The magnetization curve of a spin-(1, 1, ½) Heisenberg strip with three sites, one square and three pentagons per cell

Each cell n ∈ ℤ has spins aₙ, bₙ and cₙ of lengths 1, 1 and ½ (ħ = 1), and

H = H₀ − h Sᶻ_total, with H₀ = Σₙ [aₙ·cₙ + cₙ·bₙ₊₁ + aₙ·aₙ₊₁ + bₙ·bₙ₊₁ + bₙ·aₙ₊₁].

Bound M, the ground state's Sᶻ per cell, for h ≥ 0.

Bounds on energies, M and h are rounded outwards (lower ones down, upper ones up). Widths come from the printed bounds.

Let e(h) be the ground-state energy per cell. At h = 2.4, the translates of

K = a₁·c₁ + c₁·b₂ + a₁·a₂ + b₁·b₂ + b₁·a₂ − 1.08 aᶻ₁ − 1.32 aᶻ₂ − 1.32 bᶻ₁ − 1.08 bᶻ₂ − 2.4 cᶻ₁

add up to H. The lowest sectors of K begin at −5.182 for total Sᶻ = −½ (35 states), −6.143 for ½ (35), −6.1451 for 3/2 (26) and −5.568 for 5/2 (14). So e(2.4) ≥ −6.146.

Below, L ≤ e comes in the same way from clusters of up to eight spins, with optimized weights. These are separate certificates, which are not printed, and L(2.4) = −5.673 improves on the bound from K. A matrix-product state with ⟨H₀⟩ ≤ ε and magnetization m (both rounded safely) gives e ≤ U = ε − hm, rounded up. Reversing all spins shows that M ≥ 0 for h > 0. A ground state at h is a trial state at h′, so (h′ − h)M ≤ U(h) − L(h′), and the best h′ on each side gives the last column. A cluster certificate proves M = 2.5 for h > 6.501.

h | ε | m | U | L | proved M
0 | −4.1807 | 0 | −4.1807 | −4.494 | within ±0.54
0.6 | −3.9533 | 0.5 | −4.2533 | −4.586 | 0 to 0.78
1.2 | −3.9533 | 0.5 | −4.5533 | −4.827 | 0.04 to 0.94
1.8 | −3.5438 | 0.7627 | −4.9166 | −5.183 | 0.27 to 1.16
2.4 | −3.1218 | 0.9639 | −5.4351 | −5.673 | 0.50 to 1.32
3 | −2.5852 | 1.1626 | −6.073 | −6.304 | 0.74 to 1.52
3.6 | −1.924 | 1.3629 | −6.8304 | −7.018 | 0.96 to 1.68
4.2 | −1.1316 | 1.5661 | −7.7092 | −7.887 | 1.17 to 1.86
4.8 | −0.2013 | 1.7727 | −8.7102 | −8.844 | 1.41 to 2.05
5.4 | 0.8788 | 1.9845 | −9.8375 | −9.94 | 1.65 to 2.22
6 | 2.1299 | 2.2039 | −11.0935 | −11.167 | 1.92 to 2.35
6.6 | 4 | 2.5 | −12.5 | −12.5 | 2.5

The trial states stay at m ≈ 1/2 (1/5 of saturation) from h = 0.6 to 1.2, but with U − L up to 0.3327 there, M is held only loosely. The trial state at h = 0.6 has, averaged over n, ⟨aᶻₙ⟩ = 0.052, ⟨bᶻₙ⟩ = 0.052, ⟨cᶻₙ⟩ = 0.397, ⟨aₙ·cₙ⟩ = −0.226, ⟨cₙ·bₙ₊₁⟩ = −0.227, ⟨aₙ·aₙ₊₁⟩ = −1.134, ⟨bₙ·bₙ₊₁⟩ = −1.134 and ⟨bₙ·aₙ₊₁⟩ = −1.231.

At h = 1.2, the rows 0 and 2.4 give (−4.494 + 4.5533)/1.2 ≤ M ≤ (−4.5533 + 5.673)/1.2. That interval depends on the cluster (a run of sites in the order a₁, b₁, c₁, a₂, …) as follows. The row a₁…b₂ beats the −6.146 of K on the same cluster, because K has simple weights in place of the optimal ones.

best of up to three clusters of each length, by the sum of both L | L(0) | L(2.4) | M(1.2) | width, as a part of saturation | time
a₁…b₂ | −5.266 | −6.145 | 0 to 1.33 | 53% | 0.06 s
a₁…c₂ | −5.221 | −6.144 | 0 to 1.33 | 53% | 0.2 s
a₁…a₃ | −4.85 | −5.905 | 0 to 1.13 | 45% | 0.6 s
first table (up to 8 spins) | −4.494 | −5.673 | 0.04 to 0.94 | 36% | 1 s

The rounded table can't prove an exactly flat plateau, but it limits how wide one can be. A state of magnetization M has ⟨H₀⟩ ≥ L + hM for every row of the first table. To be a ground state it must lie at or below every trial energy, which is possible only between the fields listed here for chosen values of M.

M | ⟨H₀⟩ ≥ | lowest h | highest h
1/2 | −4.227 | 0 | (−3.1218 + 4.227)/(0.9639 − 0.5) ≤ 2.39
3/2 | −1.587 | (−1.587 + 2.5852)/(1.5 − 1.1626) ≥ 2.95 | (−0.2013 + 1.587)/(1.7727 − 1.5) ≤ 5.09